Is there a complete gap above band 4 of a square lattice with plane group p4gm?

An atom in the infinite continuum has H = −∇² + V with

V = −3 (sin 2x sin y − sin x sin 2y) − 3 (sin 3x sin 2y − sin 2x sin 3y).

Lengths are in units of a/2π and energies of (2πħ/a)²/2m, for a square of side a. Reciprocal vectors G = (h, j) have integer entries, and |G|² = h² + j². Bound Δ = min E₅(k) − max E₄(k), over the whole Brillouin zone of the primitive cell.

Bounds are rounded outwards (lower ones down, upper ones up), and squared distances are rounded up. Percentages and bounds on Δ come from the printed numbers, unless marked “before rounding” or “by slope”.

Term by term V ≥ −(3×2 + 3×2) = −12, and subdividing the cell proves V ≥ v = −6.01.

Symmetry and time reversal leave 1/8 of the zone, a triangle with corners Γ = (0, 0), X = (1/2, 0) and M = (1/2, 1/2), where |k|² ≤ 1/2. Plane waves up to a cutoff give upper bounds. On the rest H(k) ≥ d(G) = (|G| − |k|max)² − 6.01. If every d exceeds 1, subtracting Σ V|G⟩⟨G|V/(d − 1) over them (Schur) gives a lower matrix, whose levels below 1 are lower bounds at every k. Where a coarse search puts the edges, the two matrices give:

G² up to | waves | least d | E₄ at (1/5, 1/10) | E₅ at Γ
2 | 9 | (√4 − 0.707)² − 6.01 ≈ −4.3 | ≤ 0.33, no lower bound | ≤ 1.01, no lower bound
5 | 21 | (√8 − 0.707)² − 6.01 ≈ −1.5 | ≤ −0.18, no lower bound | ≤ 1.01, no lower bound
13 | 45 | (√16 − 0.707)² − 6.01 ≈ 4.8 | [−1.19, −0.69] | [0.24, 0.46]
29 | 97 | (√32 − 0.707)² − 6.01 ≈ 18.5 | [−0.878, −0.856] | [0.3763, 0.3826]
53 | 177 | (√58 − 0.707)² − 6.01 ≈ 41.7 | [−0.86861, −0.86820] | [0.37858, 0.37874]
90 | 293 | (√97 − 0.707)² − 6.01 ≈ 77.6 | [−0.86849, −0.86848] | [0.37862, 0.37863]

With 293 waves, the symmetry points and corners show that Δ ≤ 0.38 + 0.88 = 1.26:

k | levels for V = 0 | lower bands, roughly | E₄ | E₅
Γ | 0, 1 (×4) | −1.3, −0.9, −0.9 | [−0.88, −0.87] | [0.37, 0.38]
X | 1/4 (×2), 5/4 (×4) | −1.1, −1.1, −0.9 | [−0.90, −0.89] | [0.70, 0.71]
M | 1/2 (×4), 5/2 (×8) | −1.0, −1.0, −1.0 | [−1.02, −1.01] | [0.87, 0.88]

In between, use that H(k) − |k|² is affine in k. Cut the domain into six cells and freeze the four lowest states of each centre. Their top Ritz value is at least E₄ and convex in k, so the corners prove E₄ ≤ −0.83:

corners | top Ritz value there
Γ, (1/4, 0), (1/8, 1/8) | −0.85, −0.84, −0.85
(1/8, 1/8), (1/4, 0), (1/4, 1/4) | −0.85, −0.84, −0.85
(1/4, 0), X, (1/4, 1/4) | −0.84, −0.84, −0.84
(1/4, 1/4), (3/8, 1/8), (1/2, 1/4) | −0.86, −0.87, −0.91
(1/4, 1/4), (1/2, 1/4), M | −0.83, −0.91, −0.97
(3/8, 1/8), X, (1/2, 1/4) | −0.87, −0.85, −0.90

For E₅, cut the domain afresh, and in each cell add to the lower matrix a large multiple of the projector on the centre's four lowest states. That has rank four, so the least eigenvalue μ is still at most E₅. For any point c, μ − |k − c|² is concave in k, so its least value at the corners bounds the whole cell. With rounded entries this gives E₅ ≥ 0.37:

corners | μ there | c | squared distance to c | least difference
Γ, (1/8, 0), (1/16, 1/16) | 0.37, 0.39, 0.38 | Γ | 0, 0.02, 0.01 | 0.37
(1/16, 1/16), (1/8, 0), (1/8, 1/8) | 0.38, 0.39, 0.42 | (1/16, 1/16) | 0, 0.01, 0.01 | 0.38
(1/8, 0), (1/4, 0), (1/8, 1/8) | 0.40, 0.46, 0.42 | (1/8, 0) | 0, 0.02, 0.02 | 0.40
(1/8, 1/8), (1/4, 0), (1/4, 1/4) | 0.42, 0.45, 0.55 | (0.13, 0.12) | 0.01, 0.03, 0.04 | 0.41
(1/4, 0), X, (1/4, 1/4) | 0.46, 0.68, 0.53 | (1/4, 0) | 0, 0.07, 0.07 | 0.46
(1/4, 1/4), X, M | 0.55, 0.63, 0.81 | (0.3, 0.2) | 0.01, 0.08, 0.13 | 0.54

Conversely, E₄ ≥ −0.8678892 at about (0.135, 0.135), found by the bisection below, and E₅ ≤ 0.3786253 at Γ, so Δ ≤ 1.2465145. The slack is the distance to that, as a share of its size. Now bisect the worst cell repeatedly, each half keeping its parent's bound if that is better. Here the corner values and distances aren't rounded. For comparison, the last column uses only that √(E + 6.01) has slope at most 1 in k, with at least as many cells.

cells | max E₄ ≤ | min E₅ ≥ | Δ ≥ | slack | time | Δ ≥, by slope
1 + 1 | −0.67 | 0.26 | 0.93 | 25% | 69 ms | −2.14
6 + 6 | −0.832 | 0.373 | 1.205 | 3.3% | 0.5 s | −0.25
24 + 24 | −0.8628 | 0.3786 | 1.2414 | 0.41% | 2.0 s | 0.54
100 + 24 | −0.86764 | 0.37862 | 1.24626 | 0.020% | 3.4 s | 0.97
400 + 24 | −0.8678874 | 0.3786238 | 1.2465112 | 0.00026% | 9.1 s | 1.14

So 1.2465112 ≤ Δ ≤ 1.2465145, and the gap is complete. Before rounding, the cutoff's uncertainty in the two levels behind the upper bound makes up 93% of this interval. Discarding the cells whose bounds rule them out puts the maximum within 0.018 of (0.135, 0.135) and the minimum within 0.002 of Γ, up to symmetry, so the gap is indirect.

The same proof at other depths gives:

V scaled by | max E₄ | min E₅ | Δ
0.25 | [1.03, 1.04] | [0.96, 0.97] | [−0.08, −0.06]
0.5 | [0.51, 0.52] | [0.85, 0.86] | [0.33, 0.35]
0.75 | [−0.13, −0.12] | [0.66, 0.67] | [0.78, 0.80]
1 | [−0.8678892, −0.8678874] | [0.3786238, 0.3786253] | [1.2465112, 1.2465145]

The gap opens between 0.25 and 0.5 times this depth.